Glauber dynamics of the Ising antiferromagnet in a field on the anisotropic honeycomb lattice

Every site of the anisotropic honeycomb lattice (each site has 2 zigzag bonds and 1 vertical bond) has a spin + or −. A configuration's weight has a factor 2/5 per zigzag bond with equal spins, 2/3 per vertical bond with equal spins and 5 per +. At rate 1 each site is redrawn given the rest. Bound the generator's least nonzero decay rate Δ, for all large periodic systems whose sides are multiples of 6 cells.

All bounds and ranges are rounded outwards (lower limits down, upper ones up). The percentage width comes from the printed bounds.

Dobrushin's bound. A one-site difference between two coupled copies heals at rate 1. It spreads to a neighbour no faster than its influence, the total variation by which it changes that neighbour's law. So Δ ≥ 1 − Σ influence. Throughout, outside neighbours are treated as independent, even if shared or adjacent, which only adds cases. A site's law, as one neighbour (the partner) changes, with one row for each value of its odds:
other neighbours | odds +:− without the partner | P(+) if the partner is +, − | influence (decimals rounded up)
zigzag bond:
zigzag +, vertical + | 4:3 | 8/23, 10/13 | 126/299
zigzag +, vertical − | 3:1 | 6/11, 15/17 | 63/187
zigzag −, vertical + | 25:3 | 10/13, 125/131 | 315/1703
zigzag −, vertical − | 75:4 | 15/17, 375/383 | 630/6511
vertical bond:
zigzag ++ | 4:5 | 8/23, 6/11 | 50/253
zigzag +− | 5:1 | 10/13, 15/17 | 25/221
zigzag −− | 125:4 | 125/131, 375/383 | 0.0250
Here 1 − (2·126/299 + 1·50/253) is about −0.040, so it fails.

Pairs. Minus the generator is a sum H of projectors hₓ = 1 − (conditional average over site x), which commute unless adjacent, so H² ≥ H + Σ{h,h′} over bonds. Also {h,h′} ≥ −c(h + h′), with c the two sites' maximal correlation given the rest. The largest distinct values:
bond | their odds without each other | joint weights | c²
zigzag | 4:3, 4:3 | [[16,30], [30,9]] | 756²/(46·39·46·39) = 15876/89401
vertical | 4:5, 4:5 | [[16,30], [30,25]] | 500²/(46·55·46·55) = 2500/64009
So the largest c on each bond equals the largest influence, and this gains nothing on Dobrushin.

The coefficient of h may depend on the other sites, which h leaves alone. An exact check shows {h,h′} + ah + a′h′ ≥ 0 with these a, listed by the site's odds without its partner, for partner +, −:
zigzag bond: 4:3 → 0.34, 0.55; 25:3 → 0.18, 0.4; 75:4 → 0.09, 0.39; 3:1 → 0.3, 0.56
vertical bond: 4:5 → 0.15, 0.24; 5:1 → 0.11, 0.18; 125:4 → 0.03, 0.05
Over its bonds, a site's a add up to 2·0.34 + 0.15 = 0.83 amid zigzag ++, vertical +; 2·0.3 + 0.24 = 0.84 amid zigzag ++, vertical −; 0.55 + 0.18 + 0.11 = 0.84 amid zigzag +−, vertical +; 0.09 + 0.56 + 0.18 = 0.83 amid zigzag +−, vertical −; 2·0.4 + 0.03 = 0.83 amid zigzag −−, vertical +; 2·0.39 + 0.05 = 0.83 amid zigzag −−, vertical −. The largest possible sum is 0.84, so Δ ≥ 0.16.

Clusters. A semidefinite program shares the products in H² among the bonds and the connected sets of k sites, so that each set's Σb{h,h′} + Σah is ≥ 0 for every boundary. Then Δ ≥ 1 − Σa, summed over the sets that contain a site.
k | shapes | boundary cases | Δ ≥ (each a constant) | Δ ≥ (each a depends on the neighbours) | unknowns in the latter | seconds
2 | 2 | 16 | fails (≈ −0.040) | 0.179 | 14 | 0.01
3 | 2 | 60 | 0.106 | 0.217 | 55 | 0.06
4 | 5 | 187 | 0.204 | 0.234 | 132 | 1
5 | 8 | 698 | 0.215 | 0.240 | 345 | 34
Without the positive products of non-neighbours, k = 5 gives 0.206.

Upper bound. Δ ≤ ⟨H²⟩/⟨H⟩ for any test function. Take Σεₓuₓ, with u = 1, −1 on +, − and ε alternating in sign. With dₓ = hₓuₓ, the ratio is 1 + 2Σ_bonds Re(ε*ε′)⟨dd′⟩/Σ_sites |ε|²⟨d²⟩. Each average lies between its extremes over all boundary conditions of a surrounding patch:
patch | ⟨d²⟩ | ⟨dd′⟩ zigzag | ⟨dd′⟩ vertical | Δ ≤
6 sites (0.01 s) | 0.487 to 0.847 | 0.137 to 0.314 | 0.053 to 0.167 | 0.614
10 sites (0.01 s) | 0.512 to 0.777 | 0.148 to 0.274 | 0.059 to 0.134 | 0.544
14 sites (0.03 s) | 0.573 to 0.758 | 0.159 to 0.228 | 0.064 to 0.11 | 0.497
20 sites (0.6 s) | 0.634 to 0.747 | 0.176 to 0.223 | 0.076 to 0.106 | 0.428
Per cell, the last is 1 + (−4·0.176 − 2·0.076)/(2·0.747). So 0.240 ≤ Δ ≤ 0.428, a width of 44% of the upper bound.